Error bounds on the quadrupole moment Θ_xx of SiF₂

SiF₂ lies in the yz plane, with z pointing from Si along the bisector of its two equal bonds. It has Si–F = 1.63 Å and ∠FSiF = 100°. Ĥ is the Coulomb Hamiltonian of 16 electrons (16 more are frozen) in 11 orbitals: 3b₂² 6a₁² 4b₂² 7a₁² 2b₁² 1a₂² 5b₂² 8a₁² of Hartree–Fock (RHF) in cc-pVDZ, and the 3 virtual combinations closest to the STO-3G space. Its rounded integrals define a finite-basis problem, not the continuum one. Energies are in mEh, with totals counted from E(RHF) = −487.895 Eh. The Fock levels are 3b₂ −1584 (93% on F), 6a₁ −784 (76% on F), 4b₂ −706 (89% on F), 7a₁ −686 (94% on F), 2b₁ −673 (90% on F), 1a₂ −644 (100% on F), 5b₂ −631 (100% on F), 8a₁ −412 (83% on Si), 3b₁ 132 (91% on Si), 6b₂ 365 (82% on Si) and 9a₁ 417 (76% on Si). Percentages are uncertified weights of orbitals on sets of like atoms and, below, of vectors in excitations i → a of the RHF determinant (only the largest are listed).

ψ is the lowest of 2351 ¹A₁ states (in C₂v), and A is the quadrupole moment Θ_xx, ½Σq(3x² − r²) over all charges q, about the centre of nuclear charge (in ea₀²). Operators are projected on these states. Enclose ⟨A⟩ in ψ from the means E, a and standard deviations σ, Δ of Ĥ, A in trial states φ: the normalized Møller–Plesset wavefunctions through a given order. A sharp floor under the second level may be used. Bounds are rounded outwards. Widths are taken from the printed bounds; other table entries, intermediate steps and diagnostics use unrounded values.

As an exception, ratios quoted in the text come from the printed numbers. Bounds on sin θ are rounded up, and the worst-case cos θ down.

The one-electron matrix of A has the rounded eigenvalues −1.45, −0.52, 1.32, 2.16, 2.41, 2.5, 2.59, 3.35, 3.5, 3.89, 4.83, and the nuclei and frozen electrons add −41.30. Filling the unrounded ones from either end with 8 pairs gives A₋ = −16.6 ≤ A ≤ A₊ = 9.2. Shell by shell, RHF gives −41.302 (nuclei and frozen electrons) + 2×2.865 (3b₂) + 2×3.053 (6a₁) + 2×3.436 (4b₂) + 2×3.239 (7a₁) + 2×2.000 (2b₁) + 2×2.409 (1a₂) + 2×3.555 (5b₂) + 2×2.231 (8a₁) ≈ 4.3. The determinant's Δ² = 2×1.56² (6a₁ → 9a₁) + 2×1.32² (2b₁ → 3b₁) + 2×0.977² (8a₁ → 9a₁) + 2×0.741² (4b₂ → 6b₂) + … ≈ 3.38², and its σ² = 262² is 6.6% 8a₁² → 6b₂², 6.5% 8a₁² → 3b₁² and 6.0% 6a₁ 4b₂ → 6b₂ 9a₁. The second ¹A₁ level (77% 2b₁ → 3b₁), rounded down, is β = 410. A verified Cholesky factorization of Ĥ − β plus a rank-one term proves that only ψ lies below it (this step needs the whole matrix, and is not timed below).

Write ψ = φ cos θ + χ sin θ, with χ ⊥ φ. Any admixture of levels above β adds to the spread of φ's energy, so (Temple, Eckart) tan θ ≤ σ/(β − E), which for order 1 is 108.2/(410 + 40.2): at worst, sin θ = 0.234 and cos θ = 0.9722. If B ⪰ 0 has mean b in φ, Cauchy–Schwarz gives ⟨B⟩ ≥ ⟨ψ|B|φ⟩²/b ≥ (b cos θ − Δ sin θ)²/b for a positive bracket (Weinhold). Here a = 4.20 and Δ = 3.268. For B = A + 16.6 the bracket is 20.80×0.9722 − 3.268×0.234 = 19.46, so ⟨A⟩ ≥ −16.6 + 19.46²/20.80 ≈ 1.6. For B = 9.2 − A the bracket is 5.00×0.9722 − 3.268×0.234 = 4.10, so ⟨A⟩ ≤ 9.2 − 4.10²/5.00 ≈ 5.9.

The same steps for each trial state, with the milliseconds taken to find it, give:
φ | dimension | ms | E | σ | a | Δ | sin θ ≤ | lower | upper
RHF | 1 | <0.1 | 0.0 | 262 | 4.28 | 3.38 | 0.539 | −4.7 | 8.2
order 1 | 94 | 3 | −40.2 | 108 | 4.20 | 3.27 | 0.234 | 1.6 | 5.9
order 2 | 1269 | 6 | −45.6 | 68.5 | 3.95 | 3.33 | 0.149 | 2.5 | 5.0
order 3 | 2351 | 9 | −46.6 | 59.7 | 3.89 | 3.34 | 0.130 | 2.6 | 4.8
order 4 | 2351 | 11 | −46.7 | 62.0 | 3.83 | 3.36 | 0.135 | 2.5 | 4.8
order 6 | 2351 | 15 | −46.5 | 81.8 | 3.81 | 3.37 | 0.177 | 2.0 | 5.1
order 8 | 2351 | 19 | −45.8 | 118 | 3.80 | 3.37 | 0.251 | 0.9 | 5.7

Order 4 has a lower energy than order 3 but a weaker bound on θ. Every interval contains the RHF value, 4.28, so the direction of the correlation shift is not decided. ⟨A⟩ is positive, as order 1 is the first to prove. The width at order 3 is 4.7 times 0.469, the distance from RHF's 4.276 to the uncertified true 3.807.

Diagonalization (uncertified) gives E₀ = −47.30 and ⟨A⟩ = 3.807, and locates the slack. For some of the trial states, the table compares the bound on sin θ that an exact E₀ would allow with the true value, and then shows what the error χ is made of and how much it changes ⟨A⟩:
φ | E − E₀ | Eckart's √((E − E₀)/(β − E₀)) | true sin θ | χ | unsigned cosine of χ and (A − a)φ | linear term, sin 2θ ⟨χ, Aφ⟩ | ⟨A⟩ − a
order 1 | 7.1 | 0.13 | 0.088 | 47% doubles | 0.63 | −0.36 | −0.39
order 2 | 1.7 | 0.061 | 0.037 | 63% doubles | 0.54 | −0.14 | −0.14
order 3 | 0.73 | 0.041 | 0.019 | 35% singles | 0.59 | −0.076 | −0.079
order 4 | 0.57 | 0.036 | 0.012 | 40% doubles | 0.24 | −0.019 | −0.020
order 6 | 0.78 | 0.042 | 0.010 | 34% quadruples | 0.047 | 0.0033 | 0.0020

At order 2, the bound on sin θ is 4.0 times the truth: it allows for an error only 457 above E₀, while the root-mean-square excitation is 1830.

With order 3's sin θ ≤ 0.130, other observables are bounded too:
observable | range | RHF | a | Δ | lower | upper
occupation of 3b₁, the number of electrons in that orbital | [0, 2] | 0 | 0.04 | 0.252 | A₋ | 0.14
number of promoted electrons, the total occupation of the orbitals that RHF leaves empty | [0, 6] | 0 | 0.07 | 0.377 | A₋ | 0.28

Varying Si–F, with new orbitals, order 3 gives:
Si–F | β − E | σ | sin θ ≤ | range | a | Δ | lower | upper
1.40 Å | 591 | 31.4 | 0.0531 | [−13.9, 8.3] | 3.25 | 3.05 | 2.87 | 3.58
1.63 Å | 457 | 59.7 | 0.130 | [−16.6, 9.2] | 3.9 | 3.34 | 2.6 | 4.8
1.90 Å | 325 | 106 | 0.311 | [−20.5, 10.9] | 4.8 | 3.76 | 0.1 | 7.4
2.20 Å | 218 | 167 | 0.608 | [−25.4, 13.3] | 5.9 | 4.31 | −9.7 | 11.9